Choosing moments to bound the energy of an eight-site piece of the triangular lattice in the Hubbard model

The sites, with one orbital each, lie on a triangular grid:

 1   2
   3   4   5   6
         7   8

The 12 nearest-neighbour bonds are 1–2–3–4–5–6, 7–8, 1–3, 2–4, 4–7, 5–7, 5–8 and 6–8. The Hamiltonian is H = −t Σ hᵢⱼ + U Σ nᵢ↑nᵢ↓, where hᵢⱼ = Σσ (c†ᵢσ cⱼσ + h.c.) hops along a bond. Here t = 1 and U = 2, so energies are in units of t.

E₀ is the lowest energy of this finite lattice model with nine electrons. Which of nine families of constraints raise a lower bound on it most?

Bounds are rounded outwards (lower ones down, upper ones up), and in the table of candidates, shares between 1.5% and 2% are rounded down. Unless stated otherwise, gaps and percentages come from the printed numbers.

The one-electron levels are −3.176, −2.266, −0.482, 0.372, 1 (twice), 1.552 and 2, so nine free electrons leave an open shell, with one in the two orbitals at 1, at a total of −10.10. With the interaction, the best determinant found gives E₀ ≤ −5.2745, and a Lanczos vector of spin 1/2 over 3920 determinants gives E₀ ≤ −5.6964. Their difference, 0.4219, serves as the correlation energy.

A ground state chosen with total Sᶻ = ½ makes the matrix ⟨A†B⟩ positive semidefinite for A, B in any list of operators, and has ⟨A†(Σnᵢ − 9)⟩ = ⟨A†(Sᶻ − ½)⟩ = 0, so the least ⟨H⟩ under these conditions is a lower bound. The first list has 1, cᵢσ, nᵢ, nᵢ↑nᵢ↓, cᵢ↑cᵢ↓, the spins Sᵢ and their adjoints. Averaging over the symmetry (2↔3) leaves 304 unknown moments, and the bound is −8.0582. No state has the optimal moments found. They make site 5 empty, single and double with probabilities p₀ = 0.000, p₁ = 1.000 and p₂ = 0.000, for which Cauchy–Schwarz limits √(⟨h₄₅⟩² + ⟨h₅₆⟩² + ⟨h₅₇⟩² + ⟨h₅₈⟩²) to √(8p₁)(√p₀ + √p₂) = 0.00, yet they have √(1.023² + 1.200² + 0.498² + 0.477²) = 1.72.

At site 2 the equations of motion are
  [c₂↑, H] = −c₁↑ − c₃↑ − c₄↑ + 2n₂↓c₂↑,
  [n₂↓c₂↑, H] = 2n₂↓c₂↑ − (n₂↓c₁↑ − S⁻₂c₁↓ + c†₁↓c₂↑c₂↓) − (n₂↓c₃↑ − S⁻₂c₃↓ + c†₃↓c₂↑c₂↓) − (n₂↓c₄↑ − S⁻₂c₄↓ + c†₄↓c₂↑c₂↓).
They suggest some of these nine candidates, each taken together with adjoints, spin-rotated images and i ↔ j:
- Hubbard operators: nᵢ↓cᵢ↑ on the 8 sites
- bond hops: c†ᵢσ cⱼσ′ on the 12 bonds
- spin-dressed electrons: Sᶻᵢcⱼ↑ + S⁻ᵢcⱼ↓ on the 12 bonds
- charge-dressed electrons: nᵢcⱼ↑ on the 12 bonds
- spin-3/2 operators: S⁺ᵢcⱼ↓ on the 12 bonds
- spin twists: Sᵢ×Sⱼ on the 12 bonds
- distant spin dressings: Sᶻᵢcₖ↑ + S⁻ᵢcₖ↓ on the 8 pairs i, k two bonds apart
- two-site density matrices: ρ ⪰ 0 on the 12 bonds
- three-site density matrices: ρ ⪰ 0 on the 16 connected triples

Each round tries every candidate left. The table gives the share of the remaining gap that it closes, and the best is kept. A row ends when its family is kept, and too large means over 3500 moments. Nothing tried in round 5 reaches 2%, so we stop there. Figures for sets whose bounds aren't printed use unrounded values.

candidate | round 1 | round 2 | round 3 | round 4 | round 5
Hubbard operators | 74% | 29% | 39%
bond hops | 75%
spin-dressed electrons | <0.1% | 20% | 30% | 49%
charge-dressed electrons | 35% | 9% | 5% | 16% | too large
spin-3/2 operators | <0.1% | 4% | 8% | 7% | too large
spin twists | 0% | 0.2% | 6% | 3% | 1%
distant spin dressings | 0% | 1% | 1.6% | 16% | too large
two-site density matrices | 27% | 6% | 0% | 0% | 0%
three-site density matrices | 64% | 39%

round | added | moments | largest block | seconds for the kept set | E₀ ≥ | gap/correlation energy
1 | bond hops | 1114 | 58 | 1.4 | −6.2924 | 141%
2 | three-site density matrices | 2859 | 58 | 15 | −6.0599 | 86%
3 | Hubbard operators | 2895 | 58 | 17 | −5.9191 | 53%
4 | spin-dressed electrons | 3259 | 58 | 15 | −5.8100 | 27%

The spin-dressed electrons work together with the bond hops: they raise the bound by under 0.001 in round 1, but by 0.119 in round 2. Once the bond hops are in, the gain from Hubbard operators falls from 1.738 to 0.170. Leaving one family out of the final set multiplies its gap by 1.09 (bond hops), 1.53 (three-site density matrices), 2.2 (Hubbard operators) and 1.96 (spin-dressed electrons).

Here are some uncertified moments of the optima found, beside the symmetry-averaged trial state's. Some spin correlations are left out.

moment | round 1 | round 2 | round 4 | trial state
⟨n₁⟩ | 1.167 | 1.152 | 1.117 | 1.093
⟨n₂⟩ | 1.131 | 1.135 | 1.128 | 1.139
⟨n₄⟩ | 1.105 | 1.119 | 1.123 | 1.132
⟨n₅⟩ | 1.015 | 0.984 | 0.960 | 0.919
⟨n₆⟩ | 1.174 | 1.189 | 1.220 | 1.242
⟨n₇⟩ | 1.158 | 1.167 | 1.204 | 1.230
⟨n₈⟩ | 1.119 | 1.118 | 1.119 | 1.105
⟨n₁↑n₁↓⟩ | 0.224 | 0.229 | 0.208 | 0.215
⟨n₂↑n₂↓⟩ | 0.176 | 0.200 | 0.208 | 0.216
⟨n₄↑n₄↓⟩ | 0.227 | 0.244 | 0.259 | 0.278
⟨n₅↑n₅↓⟩ | 0.143 | 0.149 | 0.164 | 0.158
⟨n₆↑n₆↓⟩ | 0.247 | 0.269 | 0.293 | 0.314
⟨n₇↑n₇↓⟩ | 0.220 | 0.243 | 0.284 | 0.312
⟨n₈↑n₈↓⟩ | 0.189 | 0.212 | 0.226 | 0.231
⟨h₁₂⟩ | 0.872 | 0.904 | 0.925 | 0.981
⟨h₂₃⟩ | 0.433 | 0.372 | 0.377 | 0.278
⟨h₂₄⟩ | 0.808 | 0.808 | 0.770 | 0.765
⟨h₄₅⟩ | 0.964 | 0.984 | 0.969 | 0.997
⟨h₄₇⟩ | 0.767 | 0.761 | 0.753 | 0.713
⟨h₅₆⟩ | 1.103 | 1.135 | 1.201 | 1.263
⟨h₅₇⟩ | 0.564 | 0.546 | 0.479 | 0.434
⟨S₁·S₂⟩ | – | −0.158 | −0.150 | −0.166
⟨S₂·S₃⟩ | – | 0.097 | 0.088 | 0.117
⟨S₂·S₄⟩ | – | −0.138 | −0.089 | −0.080
⟨S₄·S₅⟩ | – | −0.167 | −0.134 | −0.131
⟨S₄·S₇⟩ | – | −0.081 | −0.065 | −0.054
⟨S₅·S₆⟩ | – | −0.218 | −0.226 | −0.238

With the multipliers checked in interval arithmetic, the families kept give −5.8100 ≤ E₀ ≤ −5.6964. For other values of U, here is the bracket with the first list and Hubbard operators, and the share of it that one more family closes. Families that would need 1800 moments or more in the original model are left out.

U | −8 | −2 | 1 | 4 | 8 | 16
E₀ ≤ | −36.919 | −15.832 | −7.764 | −2.248 | 3.129 | 12.059
E₀ ≥ | −38.444 | −16.365 | −7.994 | −3.517 | 1.221 | 9.757
bond hops | 17% | 37% | 38% | 27% | 23% | 16%
spin-dressed electrons | 15% | 32% | 73% | 68% | 70% | 70%
charge-dressed electrons | 38% | 50% | 34% | 23% | 33% | 48%
spin-3/2 operators | 2% | 1% | 4% | 1% | 1% | 1%
spin twists | 0% | 0% | 0% | 0% | 0% | 0%
distant spin dressings | 4% | 3% | 13% | 13% | 17% | 16%
two-site density matrices | 20% | 15% | 15% | 28% | 43% | 62%